Stability against breakup of charges (−1, −1, +2, −1) of masses (10, 10, 1, 1) in a plane

Four point charges move in a continuous plane, with H = Σ pᵢ²/2mᵢ + Σᵢ<ⱼ qᵢqⱼ/rᵢⱼ and ħ = 1. Particles 1 to 4 have charges −1, −1, +2, −1 and masses 10, 10, 1, 1. E is the bottom of the spectrum, at zero total momentum, with identical particles symmetric in space. Labels such as 13 name groups of particles. Is there a bound state, and by how much?

All bounds are rounded outwards (lower ones down, upper ones up). Percentages come from the printed numbers and, except the first trial function's, are rounded down.

By the HVZ theorem the continuum starts at the lowest breakup into two fragments. A trial energy proves binding only against lower bounds on those. A fragment with no attraction counts as 0, and a pair with attraction −g/r and ν = 1/mᵢ + 1/mⱼ has −2g²/ν. Triples are bounded below by a verified local energy (Barta) or by their pairs. Upper bounds come from Gaussians or from their own breakups. Rounded outwards:
13, 23: g = 2, ν = 1.1, energy [−7.2728, −7.2727]
34: g = 2, ν = 2, energy −4
123: [−12.3899, −12.3273], at least 69% below its pair 13
134, 234: [−9.0984, −9.0622], at least 24% below its pair 13

The breakups, up to symmetry, are:
fragments | their charges | energy
123 + 4 | 0, −1 | [−12.3899, −12.3273]
134 + 2 | 0, −1 | [−9.0984, −9.0622]
13 + 24 | +1, −2 | [−7.2728, −7.2727]
12 + 34 | −2, +1 | −4
124 + 3 | −3, +2 | 0
The lowest is 123 + 4.

A first trial function is exp(−Σ aᵢⱼrᵢⱼ²), with a₁₃ = a₂₃ = 3.5, a₃₄ = 0.011 and the rest zero. Its kinetic energy is Σaν ≈ (2 × 3.5 × 1.1 + 0.011 × 2) ≈ 7.72. Each ⟨1/r⟩ is √(2π/Ω), where Ω is the pair's resistance in a network of conductances aᵢⱼ: Ω₁₂ = 0.5714, Ω₁₃ = Ω₂₃ = 0.2857, Ω₁₄ = Ω₂₄ = 91.19, Ω₃₄ = 90.91. The potential energy is 3.316 − 4 × 4.690 + 2 × 0.2625 − 2 × 0.2629 ≈ −15.44. The total, about −7.72, is 38% short of −12.3899.

Sums of such Gaussians, symmetrized and with every aᵢⱼ locally optimized as a random search adds terms, under a growing cap on their widths, give in ball arithmetic the upper bounds U. Margins are relative, and rounded down.
Gaussians | U | margin below −12.3899 | below −12.3273 (no proof) | seconds
1 | −9.93 | −19.9% | −19.5% | 0.06
3 | −11.81 | −4.69% | −4.20% | 0.2
8 | −12.29 | −0.807% | −0.303% | 0.7
20 | −12.3242 | −0.531% | −0.0252% | 1.6
60 | −12.3292 | −0.490% | 0.0154% | 3.3
200 | −12.3306 | −0.479% | 0.0267% | 12

The best U is 0.0033 below the fragments' own upper bound, but two upper bounds prove nothing. Binding stays unproved until 123 + 4 can be shown to lie above −12.3306. A separate splitting of H into triples gives E ≥ −13.188, so the binding energy is at most 0.861.

In the last trial state (⟨1/r⟩ is rounded so as to raise the energy, and ⟨r⟩ is uncertified):
pairs | qᵢqⱼ | ⟨1/r⟩ | ⟨r⟩ | ⟨r⟩ of the pair alone
12 | +1 | 4.6450 | 0.299 | –
13, 23 | −2 | 7.3143 | 0.262 | 0.275
14, 24 | +1 | 0.32607 | 7.84 | –
34 | −2 | 0.35056 | 7.84 | 0.500